The third light-hole miniband of a GaAs/AlGaAs superlattice with four layers in 32.5 nm

At zero in-plane momentum, a light hole's envelope u(z) has H = −(d/dz) p (d/dz) + V, with p = (38.1/m) meV nm² for a relative mass m. These model layers repeat without end:

layer | material | d (nm) | V (meV) | m
1 | Al0.2Ga0.8As | 2.5 | 100 | 0.11
2 | GaAs | 12 | 0 | 0.09
3 | Al0.2Ga0.8As | 3 | 100 | 0.11
4 | GaAs | 15 | 0 | 0.09

Enclose miniband 3 for all Bloch vectors, in meV.

All bounds are rounded outwards (lower ones down, upper ones up). Widths, gaps and percentages come from the printed bounds.

A free (Neumann) cut lets u jump, so it can only lower the levels. A hard (Dirichlet) one forces u = 0, and can only raise them. Neither leaves any dependence on the Bloch vector. Cutting all four interfaces leaves boxes with levels V + p(jπ/d)², from j = 0 if free and j = 1 if hard. Here p ≈ 346.364, 423.3, 346.364, 423.3 and pπ²/d² ≈ 547.0, 29.01, 379.8, 18.57. Rounded outwards, the free levels start 0, 0, 18, 29 and the hard ones 19, 30, 75, 117.

Cutting through the middles of layers 1 and 3 leaves two wells.

between layers | lowest free levels ≥ | lowest hard levels ≤
1 and 3 | 11.4, 47.3 | 19.0, 76.1
3 and 1 | 8.4, 34.8, 80.8 | 13.2, 52.6, 118.7

Sorted, these put miniband 3 in [34.8, 52.6] and miniband 4 above 47.3, which doesn't separate them.

Each level is certified by a count. A layer's solution with end values u and w gives ⟨H − E⟩ = a(u² + w²) − 2buw, where q = √(|E − V|/p), a = pq cot qd and b = pq/sin qd (hyperbolic if E < V). Adding these forms gives an exact Schur complement, a cyclic matrix in which neighbouring interfaces couple by −b (the last by +b if u is antiperiodic). So the levels below E number Σ ⌊qd/π⌋, over layers with E > V, plus that matrix's negative pivots (Wittrick–Williams).

By Floquet theory the bottom of miniband 3 is the third periodic level. At E = 38.6, with p and q unrounded in the later columns:

layer | E − V | q | qd | a | b
1 | −61.4 | 0.4210 | 1.053 | 186.29 | 115.92
2 | 38.6 | 0.3020 | 3.624 | 244.37 | −275.79
3 | −61.4 | 0.4210 | 1.263 | 171.18 | 89.64
4 | 38.6 | 0.3020 | 4.529 | 23.65 | −130.00

From the interface before layer 1, the diagonal is 209.94, 430.66, 415.55, 194.83 and the corner entry 130.00. These rounded entries have pivots 210, 367, 208, 1.1, of the same signs as the exact ones, so the count is 2 + 0 = 2 and the bottom is above 38.6.

The top of miniband 3 is the third antiperiodic level. At E = 43.9:

layer | E − V | q | qd | a | b
1 | −56.1 | 0.4025 | 1.006 | 182.42 | 117.66
2 | 43.9 | 0.3220 | 3.864 | 154.58 | −206.11
3 | −56.1 | 0.4025 | 1.207 | 166.76 | 91.54
4 | 43.9 | 0.3220 | 4.830 | −16.16 | −137.28

From the interface before layer 1, the diagonal is 166.26, 337.00, 321.34, 150.60 and the corner entry −137.28. These rounded entries have pivots 166, 254, 154, −0.98, of the same signs as the exact ones, so the count is 2 + 1 = 3 and the top is below 43.9.

Bisecting on the same count gives the levels for each choice of cut:

cut at | bottom ≥ | top ≤ | excess over the last row's width | time
every interface | 18 | 75 | 992% | –
every barrier | 34.8 | 52.6 | 241% | 0.3 s
middle of layer 1 only | 37.37 | 46.82 | 81% | 72 ms on average
middle of layer 2 only | 16.5 | 56.8 | 672% | –
middle of layer 3 only | 37.81 | 45.58 | 49% | –
middle of layer 4 only | 16.5 | 43.9 | 425% | –
no cut | 38.65 | 43.87 | – | 50 ms

The free cut in layer 1 loses about 1.3 at the bottom. Adding γu² just after it and subtracting γu² just before it changes nothing in the uncut crystal, but makes the bound 38.29 at γ = −26, 38.65 at γ = −52 and 36.39 at γ = −100 meV nm. These γ are chosen from the uncut crystal's edge state, as about half, once and twice its p(du/dz)/u ≈ −52.2 there.

With no cut, the bottom is also at most 38.66 and the top at least 43.86, so the width lies in [5.20, 5.22]. Miniband 2 ends in [16.54, 16.55], so the gap below lies in [22.10, 22.12]. Miniband 4 starts in [56.80, 56.81], so the gap above lies in [12.93, 12.95].